Moment hierarchy for the spin-1/2 XXZ model on a bond-depleted body-centred cubic lattice, J = (1, 1), Δ = 0.5

Spins 1/2 with Pauli matrices X, Y, Z sit on an infinite body-centred cubic lattice with 1/4 of its bonds removed. Its 3D cell has two sites (A1, A2), and A2(0,0,1) is A2 shifted by (0,0,1) cells. Each cell's six bonds form two symmetry classes:
class 1, J₁ = 1: A1–A2, A1–A2(0,0,1), A1–A2(−1,−1,0), A1–A2(−1,−1,1) (making sheets)
class 2, J₂ = 1: A1–A1(1,0,0), A2–A2(0,1,0) (making chains)
H = Σ J (XᵢXⱼ + YᵢYⱼ + Δ ZᵢZⱼ) counts each bond once, with Δ = 0.5. Bound the ground-state energy per site, e.

Bounds and proved ranges are rounded outwards (lower ends down, upper ends up). Gaps and percentages come from the printed numbers.

Let t₁, t₂ be the means of ⟨XX + YY⟩ over each class and z₁, z₂ those of ⟨ZZ⟩ over each class. Then e = 2t₁ + t₂ + z₁ + 0.5 z₂. Averaged over spin rotations about z, a bond has ⟨XX⟩ = ⟨YY⟩ = t/2. One bond splits into blocks with ZZ = −1 and 1, with levels −2.5, 1.5, 0.5. Term by term, e ≥ −3 × 2.5 = −7.5000.

Any state bounds e from above. These repeat a unit along the given cell vectors, perhaps with commuting or disjoint gates on top, so that interval arithmetic can evaluate them on the infinite lattice.
optimized unit | repeated by | e ≤
four unentangled spins | (1,1,0) (1,−1,0) (0,0,1) | −3 + 10⁻⁶
four spins with 12 commuting gates exp(−iθSᶻSᶻ), one a bond, in local axes | (1,1,0) (1,−1,0) (0,0,1) | −3.3168
one 16-site cluster | (2,2,0) (1,−1,1) (1,−1,−1) | −3.1835
one 16-site cluster joined by four 4-site gates | (2,2,0) (1,−1,1) (1,−1,−1) | −3.2738

The matrix ⟨P†Q⟩ over any list of operators is positive semidefinite in every state. A ground state averaged over symmetries keeps its energy, so entries can be equated under translations and 8 point operations, and many vanish or coincide by spin symmetries and time reversal. Optimizing over the remaining entries, or moments, is a semidefinite program, whose dual certificate is verified in interval arithmetic. The list is centred on A1, with 1 included, and reach is the sum of an operator's sites' distances from the centre, in bonds. For example, with A1, A2, A1(1,0,0), A2(0,0,1) as sites 0 to 3, the matrix's real part includes
P \ Q | X₀ | X₁ | X₂ | iZ₀Y₂ | iZ₀Y₃
X₀ | 1 | (1/2)t₁ | (1/2)t₂ | (1/2)t₂ | (1/2)t₁
X₁ | (1/2)t₁ | 1 | ⟨X₁X₂⟩ | 0 | 0
X₂ | (1/2)t₂ | ⟨X₁X₂⟩ | 1 | −z₂ | 0
iZ₀Y₂ | (1/2)t₂ | 0 | −z₂ | 1 | ⟨X₁X₂⟩
iZ₀Y₃ | (1/2)t₁ | 0 | 0 | ⟨X₁X₂⟩ | 1

rung | operators added (how many) | moments | e ≥ | relative gap to −3.3168 | uncertified t₁, t₂, z₁, z₂ | seconds
1 | X, Y, Z to reach 1 (21); H's own bond strings to reach 1 (18) | 16 | −3.8689 | 17% | −1.10, −1.10, −0.37, −0.37 | <0.1
2 | X, Y, Z to reach 2 (87) | 86 | −3.8689 | 17% | −1.10, −1.10, −0.37, −0.37 | <0.1
3 | other Pauli strings on bonds to reach 1 (36) | 86 | −3.6031 | 8.6% | −1.11, −1.11, −0.19, −0.19 | <0.1
4 | products of spins two steps apart to reach 2 (333) | 967 | −3.4751 | 4.8% | −1.07, −1.07, −0.18, −0.17 | 1
5 | three-spin products to reach 2 (405) | 967 | −3.4705 | 4.6% | −1.07, −1.07, −0.18, −0.18 | 2
6 | H's own bond strings to reach 3 (108); other Pauli strings on bonds to reach 3 (216) | 3538 | −3.4381 | 3.7% | −1.07, −1.06, −0.16, −0.16 | 20
Three-spin products live on connected triples.

Starting from rung 5's −3.4705, each group of operators is either dropped or extended by one shell, and the extensions' gains were used to choose rung 6:
operators | e ≥ if dropped | next reach (how many) | moments | e ≥ if extended
X, Y, Z | −3.4705 | not run | – | –
H's own bond strings | −3.4705 | 3 (108) | 2193 | −3.4618
other Pauli strings on bonds | −3.4705 | 3 (216) | 2426 | −3.4384
products of spins two steps apart | −3.5819 | not run | – | –
three-spin products | −3.4751 | not run | – | –
Dropping products of spins two steps apart costs most, 0.1114 or 72% of that rung's gap. Of the extensions that were run, that of other Pauli strings on bonds gains most, 0.0321 or 21% of that rung's gap. Adding other Pauli strings on bonds gained 0.2658 at first, but none of that is lost by dropping them now.

Rung 6 raises the −7.5000 found by hand to −3.4381, with a separate certificate that isn't printed. So −3.4381 ≤ e ≤ −3.3168, which is 0.3168 to 0.4381 below the unentangled state's −3. Quantum Monte Carlo on 1200 sites at temperature 1/10 gives an uncertified −3.3450 ± 0.0008, 77% of the way from the lower bound to the upper. Minimizing and maximizing a mean under rung 5 and e ≤ −3.3168 bounds it too.
symmetry-averaged mean | rung 6, uncertified | best trial state | proved range
t₁ | −1.067 | −1.039 | −1.133 to −0.887
t₂ | −1.062 | −1.039 | −1.231 to −0.781
z₁ | −0.163 | −0.133 | not run
z₂ | −0.160 | −0.133 | −0.384 to 0.021
XX on A1–A2(−1,0,0) (2 steps) | 0.463 | not run | 0.307 to 0.536
XX on A1–A1(1,1,0) (2 steps) | 0.463 | not run | 0.270 to 0.564
XX on A1–A1(0,1,0) (3 steps) | −0.465 | not run | −0.665 to −0.080
XX on A1–A1(1,0,1) (3 steps) | −0.465 | not run | not run
XX on A1–A1(1,−1,0) (4 steps) | 0.577 | not run | not run

At other values of Δ, rung 5 and a state with commuting gates, its repeating unit and angles chosen afresh for each row, give these bounds, beside the rung's uncertified means:
Δ | e ≥ | e ≤ | relative gap | t₁ | t₂ | z₁ | z₂ | XX on A1–A2(−1,0,0)
−0.1 | −3.2054 | −3.1186 | 2.8% | −1.08 | −1.08 | −0.12 | −0.12 | 0.49
0.1 | −3.2815 | −3.1752 | 3.3% | −1.08 | −1.08 | −0.14 | −0.14 | 0.48
0.3 | −3.3697 | −3.2415 | 4.0% | −1.08 | −1.07 | −0.16 | −0.16 | 0.47
0.7 | −3.5845 | −3.4004 | 5.4% | −1.05 | −1.05 | −0.20 | −0.20 | 0.44
0.9 | −3.7201 | −3.4913 | 6.6% | −0.99 | −0.98 | −0.29 | −0.28 | 0.39
1.3 | −4.4422 | −4.3320 | 2.5% | −0.43 | −0.42 | −0.81 | −0.81 | 0.07